Moments of a positive wave function for a quadratic-plus-sextic potential in two dimensions

(a) A particle in two dimensions has H = −∇² + V with V = r⁶/4 − 6r² (ħ²/2m = 1). E₀ is its lowest energy with angular momentum ℓ = 3. Enclose E₀ by the method of Handy and Bessis, with no trial state.
(b) As in (a), with V = r⁶ − 6r².

Bounds are rounded outwards (lower ones down, upper ones up). Gaps and percentages come from the rounded numbers as printed.

(a) Writing ψ = r³e^(3iθ)f(r) makes f a radial function in 8 dimensions, with ∇²f = f″ + 7f′/r and weight r⁷.

The lowest eigenfunction f is positive, so μₙ = (r²ⁿ e^(−r⁴/8), f) are moments of a positive measure; set μ₀ = 1. Moving H onto the test function gives Eμₙ = (H(r²ⁿ e^(−r⁴/8)), f), which fixes each next moment.

Eμ₀ = −μ₁ gives μ₁ = −E. Now μ₁ ≥ 0, that is E ≤ 0.

Eμ₁ = μ₂ − 16μ₀ gives μ₂ = 16 − E². By Cauchy–Schwarz, μ₀μ₂ − μ₁² ≥ 0, that is 8 − E² ≥ 0. Its real zeros are near −2.82843 and 2.83. It is negative for E ≤ −2.829, so E₀ > −2.829.

Eμ₂ = 3μ₃ − 40μ₁ gives μ₃ = (−E³ − 24E)/3. By Cauchy–Schwarz, μ₁μ₃ − μ₂² ≥ 0, that is −E⁴ + 60E² − 384 ≥ 0. Its real zeros are near −7.26, −2.69896, 2.70 and 7.26. It is negative on [−2.698, 0], so E₀ < −2.698.

Eμ₃ = 5μ₄ − 72μ₂ gives μ₄ = (−E⁴ − 240E² + 3456)/15. By Cauchy–Schwarz, μ₂μ₄ − μ₃² ≥ 0, that is −E⁶ + 216E⁴ − 12384E² + 82944 ≥ 0. Its real zeros are near −10.6, −9.80, −2.77366, 2.77, 9.80 and 10.6. It is negative on [−2.829, −2.774], so E₀ > −2.774.

So −2.774 ≤ E₀ ≤ −2.698, a gap of 0.89% of the height above the bottom of the well (8.57). Numerically (uncertified) E₀ ≈ −2.7431. On the same scale the lower bounds −2.829 and −2.774 miss it by 1.0% and 0.36%, and the upper bounds 0.000 and −2.698 by 32% and 0.53%.

(b) The lowest eigenfunction f is positive, so μₙ = (r²ⁿ e^(−r⁴/4), f) are moments of a positive measure; set μ₀ = 1. Moving H onto the test function gives Eμₙ = (H(r²ⁿ e^(−r⁴/4)), f), which fixes each next moment.

Eμ₀ = 4μ₁ gives μ₁ = E/4. Now μ₁ ≥ 0, that is E ≥ 0.

Eμ₁ = 8μ₂ − 16μ₀ gives μ₂ = (E² + 64)/32. By Cauchy–Schwarz, μ₀μ₂ − μ₁² ≥ 0, that is 64 − E² ≥ 0. Its real zeros are near −8.00 and 8.0000. It is negative for E ≥ 8.01, so E₀ < 8.01.

Eμ₂ = 12μ₃ − 40μ₁ gives μ₃ = (E³ + 384E)/384. By Cauchy–Schwarz, μ₁μ₃ − μ₂² ≥ 0, that is −E⁴ + 384E² − 12288 ≥ 0. Its real zeros are near −18.7, −5.94, 5.936 and 18.7. It is negative on [0, 5.9], so E₀ > 5.9.

So 5.90 ≤ E₀ ≤ 8.01, a gap of 17% of the height above the bottom of the well (12.7). Numerically (uncertified) E₀ ≈ 7.057. On the same scale the lower bounds 0.00 and 5.90 miss it by 56% and 9.1%, and the upper by 7.5%.